Young-diagram inequalities for the SU(5) cross-coupled ladder

For each n ∈ ℤ, the sites aₙ and bₙ have five states (colours), P swaps two sites, and

H = Σₙ [4 [P(aₙ, aₙ₊₁) + P(bₙ, bₙ₊₁)] − 3 P(aₙ, bₙ) + 6 [P(aₙ, bₙ₊₁) + P(bₙ, aₙ₊₁)]].

Bound the ground-state energy per cell, e, in exact rationals.

Bounds and percentage ranges are rounded outwards (lower ends down, upper ends up), but values after ≈ are rounded to the nearest. The gap and percentages come from the printed bounds.

Averaged over n, let x = ⟨P(aₙ, aₙ₊₁) + P(bₙ, bₙ₊₁)⟩/2, y = ⟨P(aₙ, bₙ)⟩ and z = ⟨P(aₙ, bₙ₊₁) + P(bₙ, aₙ₊₁)⟩/2, so that e = 8x − 3y + 12z. A block here is two groups of sites, with one coupling inside each and one between them. The sum P(A) of all swaps in a group equals Σ(column − row) over the boxes of its Young diagram, which has at most five rows and is written by row lengths. The swaps across are P(A; B) = P(A ∪ B) − P(A) − P(B), and α⊗β → γ gives the diagrams of A, B and A ∪ B. A block's lowest level, averaged over its images under the lattice's symmetries, is a linear inequality on the means, and a linear program combines these.

Single bonds give x ≥ −1, y ≤ 1 and z ≥ −1, so e ≥ −8 − 3 − 12 = −23.

Blocks of three sites:
- 2P(a₁, b₁; a₂) − P(a₁, b₁) is least for [11]⊗[1] → [111], at 2(−3 + 1) − (−1) = −3, tied with [2]⊗[1] → [21], so 2x − y + 2z ≥ −3 (the last optimum had −5).
Then e = 2x + 3(2x − y + 2z) + 6z ≥ −2 − 9 − 6 = −17. An optimal point is x = −1, y = −1, z = −1. Such blocks of four or five gain nothing in x, y and z alone.

Blocks of six sites:
- P(a₁, b₁, a₃, b₃; a₂, b₂) − P(a₂, b₂) is least for [1111]⊗[2] → [21111], at (−9 + 6 − 1) − 1 = −5, tied with [211]⊗[11] → [21111], [211]⊗[2] → [2211] and [22]⊗[2] → [222], so 4x − y + 4z ≥ −5 (was −7).
Then e = 2(2x − y + 2z) + (4x − y + 4z) + 4z ≥ −6 − 5 − 4 = −15. An optimal point is x = 0, y = 1, z = −1.

All two-group blocks of up to six among seven consecutive sites (ordered a₁, b₁, a₂, …), with 7 unknowns, stay at −15.

From above, take products of antisymmetrized blocks. A swap is −1 inside one, and between blocks its mean is the chance of equal colours. Periods of 1, 2, 3, 4 and 5 cells were searched.
- Single sites, repeated every two cells: give colour 1 to a₁, b₁ and colour 2 to a₂, b₂. Then x = 0, y = 1 and z = 0, so e ≤ −3.
- Pairs, repeated every three cells: antisymmetrize b₁a₂ in colours {1, 2}, b₂a₃ in colours {3, 4} and b₃a₄ in colours {3, 5}. Then x = (4×0 + 2×1/4)/6 = 1/12, y = (2×0 + 1/4)/3 = 1/12 and z = (−3×1 + 1/4 + 2×0)/6 = −11/24, so e ≤ −61/12 ≈ −5.0833.
- Up to five sites, repeated every five cells: antisymmetrize a₁b₁a₂b₂a₃ in a singlet and b₃a₄b₄a₅b₅ in a singlet. Then x = (−6×1 + 4×1/5)/10 = −13/25, y = (−4×1 + 1/5)/5 = −19/25 and z = (−6×1 + 4×1/5)/10 = −13/25, so e ≤ −203/25 = −8.12.

Numerically, weighted clusters of 7 sites certify e ≥ −13.392 (0.5 s), and a matrix-product state of bond dimension 32 certifies e ≤ −11.683 (18 s). The gap between the rational bounds −15 and −203/25 is 6.88, about 46% of the best upper bound's depth below the infinite-temperature energy of 3.4. By the numerical bounds, the rational lower bound's own error is 23 to 49% of that gap.

The matrix-product state has x = −0.273, y = 0.962 and z = −0.551 (uncertified).

With coupling J on the z bonds, e = 8x − 3y + 2Jz. The inequalities above give:

J | optimal x, y, z | e ≥
0 to 4 | −1, 1, 0 | −11
4 to 16 | 0, 1, −1 | −3 − 2J